Stacking of close-packed layers, with J₁, J₂, J₃, J₄ and K

An infinite stack of close-packed layers has each layer in position A, B or C, unlike the one below. Let σᵢ = +1 if the step to layer i is A→B, B→C or C→A, and −1 otherwise. The energy is the sum over i of w = −J₁σᵢ₋₁σᵢ − J₂σᵢ₋₂σᵢ − J₃σᵢ₋₃σᵢ − J₄σᵢ₋₄σᵢ − Kσᵢ₋₅σᵢ₋₃σᵢ₋₂σᵢ. Bound the least energy per layer, E₀, over all sequences, for (J₁, J₂, J₃, J₄, K) = (1, 3, −1, −2, 2), (−1, −2, 2, 1, −1) and (−8, −6, −4, −3, −4).

Call a layer h if its two neighbours have the same position, and c otherwise. Then σ changes sign exactly at the h layers, so the letters fix every term. A sequence is a walk v → v′ on 16 states, the last four symbols, and w(x) is the cost of appending x. For any function u, u(v′) − u(v) telescopes, so E₀ ≥ min [w + u(v′) − u(v)] over all steps. Any cycle's mean cost is an upper bound, and the best u reaches the minimum mean cycle.

For (1, 3, −1, −2, 2), no step is cheaper than appending c to cchc, so E₀ ≥ −1 − 3 − 1 − 2 − 2 = −9. Howard's policy iteration chooses one step p from each state, at first the cheapest. It keeps the best cycle, reroutes the states that miss it, and solves u(v) = w − (cycle mean) + u(v′) along p. The next round takes the steps of least w + u(v′). The table gives each round's p, after rerouting, and its u.

v | w(c) | w(h) | p₁ | u₁
cccc | −3 | 3 | h | 20/3
ccch | 1 | −1 | h | 0
cchc | −9 | 9 | c | −2
cchh | 7 | −7 | h | −8/3
chcc | −3 | 3 | c | 10/3
chch | 1 | −1 | h | 4
chhc | −1 | 1 | c | 2
chhh | −1 | 1 | c | 2/3
hccc | 1 | −1 | h | 8/3
hcch | −3 | 3 | c | −4/3
hchc | −5 | 5 | c | 2
hchh | 3 | −3 | h | 4/3
hhcc | −7 | 7 | c | −2/3
hhch | 5 | −5 | h | 0
hhhc | −5 | 5 | c | −2
hhhh | 3 | −3 | c | 14/3

Round 1: repeating (hhccch) = 12H gives E₀ ≤ −11/3. Take u = u₁. Then no excess Δ = w + u(v′) − u(v) + 11/3 is negative:

v | u | Δ(c) | Δ(h)
cccc | 20/3 | 2/3 | 0
ccch | 0 | 8/3 | 0
cchc | −2 | 0 | 56/3
cchh | −8/3 | 46/3 | 0
chcc | 10/3 | 0 | 2
chch | 4 | 8/3 | 0
chhc | 2 | 0 | 8/3
chhh | 2/3 | 0 | 26/3
hccc | 8/3 | 26/3 | 0
hcch | −4/3 | 0 | 16/3
hchc | 2 | 0 | 32/3
hchh | 4/3 | 22/3 | 0
hhcc | −2/3 | 0 | 10
hhch | 0 | 32/3 | 0
hhhc | −2 | 0 | 32/3
hhhh | 14/3 | 0 | 2/3

Δ vanishes along chhh → hhhc → hhcc → hccc → ccch → cchh → chhh, which repeats (ccchhh), the polytype 12H with layers ABCABABACBAB, so E₀ = (J₄ − J₂ − 3K)/3 = −11/3. No other cycle ties. A cheapest fault, …(ccchhh) ccchccchhh (ccchhh)…, pays 8/3 on ccch → cchc. Now vary J₂ alone. As E₀ is concave, certificates at the crossings and limits (not shown) prove the whole table.

a ground state | E₀ | range
(ch) = 4H | J₂ | J₂ ≤ −6
(cch) = 6H | (J₂ − 12)/3 | −6 ≤ J₂ ≤ 2
(ccchhh) = 12H | (−8 − J₂)/3 | 2 ≤ J₂ ≤ 4
(c) = 3C | −J₂ | J₂ ≥ 4

For (−1, −2, 2, 1, −1), no step is cheaper than appending h to cchc, so E₀ ≥ −1 − 2 − 2 − 1 − 1 = −7.

v | w(c) | w(h) | p₁ | u₁
cccc | 1 | −1 | h | −2/5
ccch | 1 | −1 | h | −2
cchc | 7 | −7 | h | −22/5
cchh | −5 | 5 | c | −18/5
chcc | 1 | −1 | h | −12/5
chch | 1 | −1 | h | 0
chhc | 3 | −3 | h | −6/5
chhh | −1 | 1 | c | −8/5
hccc | −1 | 1 | c | 6/5
hcch | 3 | −3 | h | −4
hchc | 5 | −5 | h | −12/5
hchh | −3 | 3 | c | −8/5
hhcc | 3 | −3 | h | −22/5
hhch | −1 | 1 | c | −4/5
hhhc | 5 | −5 | h | −16/5
hhhh | −3 | 3 | c | −18/5

Round 1: repeating (hchch) = 10H gives E₀ ≤ −13/5. Take u = u₁. Then no excess Δ = w + u(v′) − u(v) + 13/5 is negative:

v | u | Δ(c) | Δ(h)
cccc | −2/5 | 18/5 | 0
ccch | −2 | 6/5 | 0
cchc | −22/5 | 58/5 | 0
cchh | −18/5 | 0 | 48/5
chcc | −12/5 | 36/5 | 0
chch | 0 | 6/5 | 0
chhc | −6/5 | 12/5 | 0
chhh | −8/5 | 0 | 8/5
hccc | 6/5 | 0 | 2/5
hcch | −4 | 26/5 | 0
hchc | −12/5 | 38/5 | 0
hchh | −8/5 | 0 | 28/5
hhcc | −22/5 | 56/5 | 0
hhch | −4/5 | 0 | 14/5
hhhc | −16/5 | 32/5 | 0
hhhh | −18/5 | 0 | 28/5

Δ vanishes along hchh → chhc → hhch → hchc → chch → hchh, which repeats (chchh), the polytype 10H with layers ABCBABACAB, so E₀ = (J₁ + 3J₂ − 3J₃ − J₄ − K)/5 = −13/5. No other cycle ties. A cheapest fault, …(chchh) chchchh (chchh)…, pays 6/5 on chch → hchc. Now vary J₃ alone.

a ground state | E₀ | range
(h) = 2H | 1 + J₃ | J₃ ≤ −5
(cchch) = 15R | (3J₃ − 5)/5 | −5 ≤ J₃ ≤ −5/3
(ch) = 4H | −2 | −5/3 ≤ J₃ ≤ 1
(chchh) = 10H | (−7 − 3J₃)/5 | 1 ≤ J₃ ≤ 13/3
(chh) = 9R | (1 − 3J₃)/3 | J₃ ≥ 13/3

For (−8, −6, −4, −3, −4), no step is cheaper than appending h to cccc, so E₀ ≥ −8 − 6 − 4 − 3 − 4 = −25.

v | w(c) | w(h) | p₁ | u₁
cccc | 25 | −25 | h | −24
ccch | −9 | 9 | c | −6
cchc | 11 | −11 | h | −4
cchh | 5 | −5 | h | 6
chcc | 11 | −11 | h | −2
chch | 5 | −5 | h | 0
chhc | 9 | −9 | h | 6
chhh | 7 | −7 | h | 4
hccc | 17 | −17 | h | −16
hcch | −1 | 1 | c | 2
hchc | 3 | −3 | h | 4
hchh | 13 | −13 | h | −2
hhcc | 19 | −19 | h | −10
hhch | −3 | 3 | c | 8
hhhc | 17 | −17 | h | −2
hhhh | −1 | 1 | c | 4

Round 1: repeating (hhhchch) = 14H gives E₀ ≤ −7. Take u = u₁. Then no excess Δ = w + u(v′) − u(v) + 7 is negative:

v | u | Δ(c) | Δ(h)
cccc | −24 | 32 | 0
ccch | −6 | 0 | 28
cchc | −4 | 20 | 0
cchh | 6 | 12 | 0
chcc | −2 | 4 | 0
chch | 0 | 16 | 0
chhc | 6 | 0 | 0
chhh | 4 | 8 | 0
hccc | −16 | 16 | 0
hcch | 2 | 0 | 12
hchc | 4 | 4 | 0
hchh | −2 | 28 | 0
hhcc | −10 | 20 | 0
hhch | 8 | 0 | 0
hhhc | −2 | 16 | 0
hhhh | 4 | 0 | 8

Δ vanishes along hhhh → hhhc → hhch → hchh → chhh → hhhh, which repeats (chhhh), the polytype 15R with layers ABCBCBCACACABAB, so E₀ = (3J₁ − J₂ − J₃ + 3J₄ + 3K)/5 = −7. Other cycles, such as (chchhhh) = 14H, have no excess either. In all, 8 steps on 7 states lie on such cycles. The largest eigenvalue of their adjacency matrix is the root 1.1237 of x⁵ + x⁴ − x² − x − 1, whose logarithm, 0.117, is the residual entropy per layer. Now vary J₂ alone.

a ground state | E₀ | range
(ch) = 4H | 7 + J₂ | J₂ ≤ −16
(chchhh) = 6H | (J₂ − 11)/3 | −16 ≤ J₂ ≤ −13
(chchhhh) = 14H | (J₂ − 43)/7 | −13 ≤ J₂ ≤ −6
(chhhh) = 15R | (−41 − J₂)/5 | −6 ≤ J₂ ≤ 4
(h) = 2H | −5 − J₂ | J₂ ≥ 4